Bottom of the lowest band, from local energies, in a centred rectangular lattice with plane group cm

A particle in the infinite continuum has H = −∇² + V, where

V = 2 C₁ − 2 C₂ − 2 C₃
C₁ = cos x sin y
C₂ = cos 2y
C₃ = sin 2y

The coordinates are the phases bᵢ·r of the conventional cell's reciprocal basis, so ∇² = ∂x² + 0.5∂y², with energies in units of ħ²b₁²/2m. Reciprocal vectors G = (h, j) have integer entries with h + j even, and |G|² = h² + 0.5j². Bound the least energy E₀, which is measured from V's mean.

Bounds are rounded outwards (lower ones down, upper ones up). Percentages come from the printed numbers.

Term by term V ≥ −(2×1 + 2×1 + 2×1) = −6, and subdividing the cell proves V ≥ v = −3.74. To improve on E₀ ≥ −3.74, write H = (∇ + ∇S)†·(∇ + ∇S) + ε, with S real and periodic. Here ε = V + ∇²S − |∇S|² is the local energy of exp(−S). The first term is nonnegative and annihilates exp(−S), so min ε ≤ E₀ ≤ max ε (Barta).

Build S from C₁, C₂ and C₃. Each symmetrized wave C below has −∇²C = tC, so its coefficient in ∇Cᵢ·∇Cⱼ is that in CᵢCⱼ times (tᵢ + tⱼ − t)/2.

wave | t | size at most
C₁ | 1.5 | 1
C₂ | 2 | 1
C₃ | 2 | 1
C₄ = cos x cos y | 1.5 | 1
C₅ = cos 2x | 4 | 1
C₆ = cos x cos 3y | 5.5 | 1
C₇ = cos x sin 3y | 5.5 | 1
C₈ = cos 2x cos 2y | 6 | 1
C₉ = cos 4y | 8 | 1
C₁₀ = sin 4y | 8 | 1

C₁² = 1/4 − (1/4) C₂ + (1/4) C₅ − (1/4) C₈, so |∇C₁|² = 3/8 − (1/8) C₂ − (1/8) C₅ + (3/8) C₈
C₁C₂ = −(1/2) C₁ + (1/2) C₇, so ∇C₁·∇C₂ = −(1/2) C₁ − (1/2) C₇
C₁C₃ = (1/2) C₄ − (1/2) C₆, so ∇C₁·∇C₃ = (1/2) C₄ + (1/2) C₆
C₂² = 1/2 + (1/2) C₉, so |∇C₂|² = 1 − C₉
C₂C₃ = (1/2) C₁₀, so ∇C₂·∇C₃ = −C₁₀
C₃² = 1/2 − (1/2) C₉, so |∇C₃|² = 1 + C₉

For S = s₁C₁ + s₂C₂ + s₃C₃, ε has mean −0.375 s₁² − s₂² − s₃², and its terms include C₁ times 2 − 1.5 s₁ + s₁s₂, C₂ times −2 − 2 s₂ + 0.125 s₁² and C₃ times −2 − 2 s₃.

The coefficients 4/3, −1 and −1 would make ∇²S cancel V. Tuned for a term-by-term estimate, S = C₁ − 0.5 C₂ gives
ε = −0.625 − 0.875 C₂ − 2 C₃ + 0.125 C₅ − 0.5 C₇ − 0.375 C₈ + 0.25 C₉.
The waves add up to at most 4.125 in size, so E₀ ≥ −4.75, which is no better than v.

Tuned for the true minimum, S = 0.67 C₁ − 0.53 C₂ − 0.41 C₃ gives
ε = −0.6173375 + 0.6399 C₁ − 0.8838875 C₂ − 1.18 C₃ + 0.2747 C₄ + 0.0561125 C₅ + 0.2747 C₆ − 0.3551 C₇ − 0.1683375 C₈ + 0.1128 C₉ + 0.4346 C₁₀.
At (0, π), ε ≈ −2.05, and subdivision proves −2.07 ≤ ε ≤ 2.4 everywhere.

Since min ε is concave in S, it can be maximized numerically, and then proved by subdivision. The listed waves join S in order of their terms' sizes in the last ε above. The shortfall is measured from the upper end of −1.5863 ≤ E₀ ≤ −1.5862, which Ritz's method and a Schur complement give in 485 fully symmetric functions (the ground state is positive, so it has that symmetry).

waves in S | rounded coefficients of C₁, C₂, C₃ | E₀ ≥ | relative shortfall | time
C₁, C₂ and C₃ | 0.67, −0.52, −0.40 | −2.060 | 30% | 27 ms
+ C₇, C₁₀ | 0.68, −0.68, −0.51 | −1.904 | 20% | 29 ms
+ C₄, C₆, C₈ | 0.64, −0.56, −0.65 | −1.718 | 8.3% | 67 ms
+ C₅, C₉ | 0.70, −0.56, −0.61 | −1.689 | 6.5% | 73 ms
+ 10 more from the previous row's ε | 0.75, −0.62, −0.68 | −1.631 | 2.8% | 0.3 s
+ 20 more from the previous row's ε | 0.78, −0.66, −0.73 | −1.605 | 1.2% | 1.4 s

Add one wave to C₁, C₂ and C₃ and optimize again, for six of the seven others. C₄ with a rounded coefficient of 0.34 gives E₀ ≥ −1.838 (removing 47% of the shortfall), C₇ with −0.049 gives −2.036 (5.1%), C₈ with −0.054 gives −1.962 (21%) and C₁₀ with 0.044 gives −1.924 (29%). C₆ and C₉ each remove little or nothing.

Second-order perturbation theory gives −2²×(1/4)/1.5 − 2²×(1/2)/2 − 2²×(1/2)/2 ≈ −2.667, which is provably too low, by about 68% of |E₀|.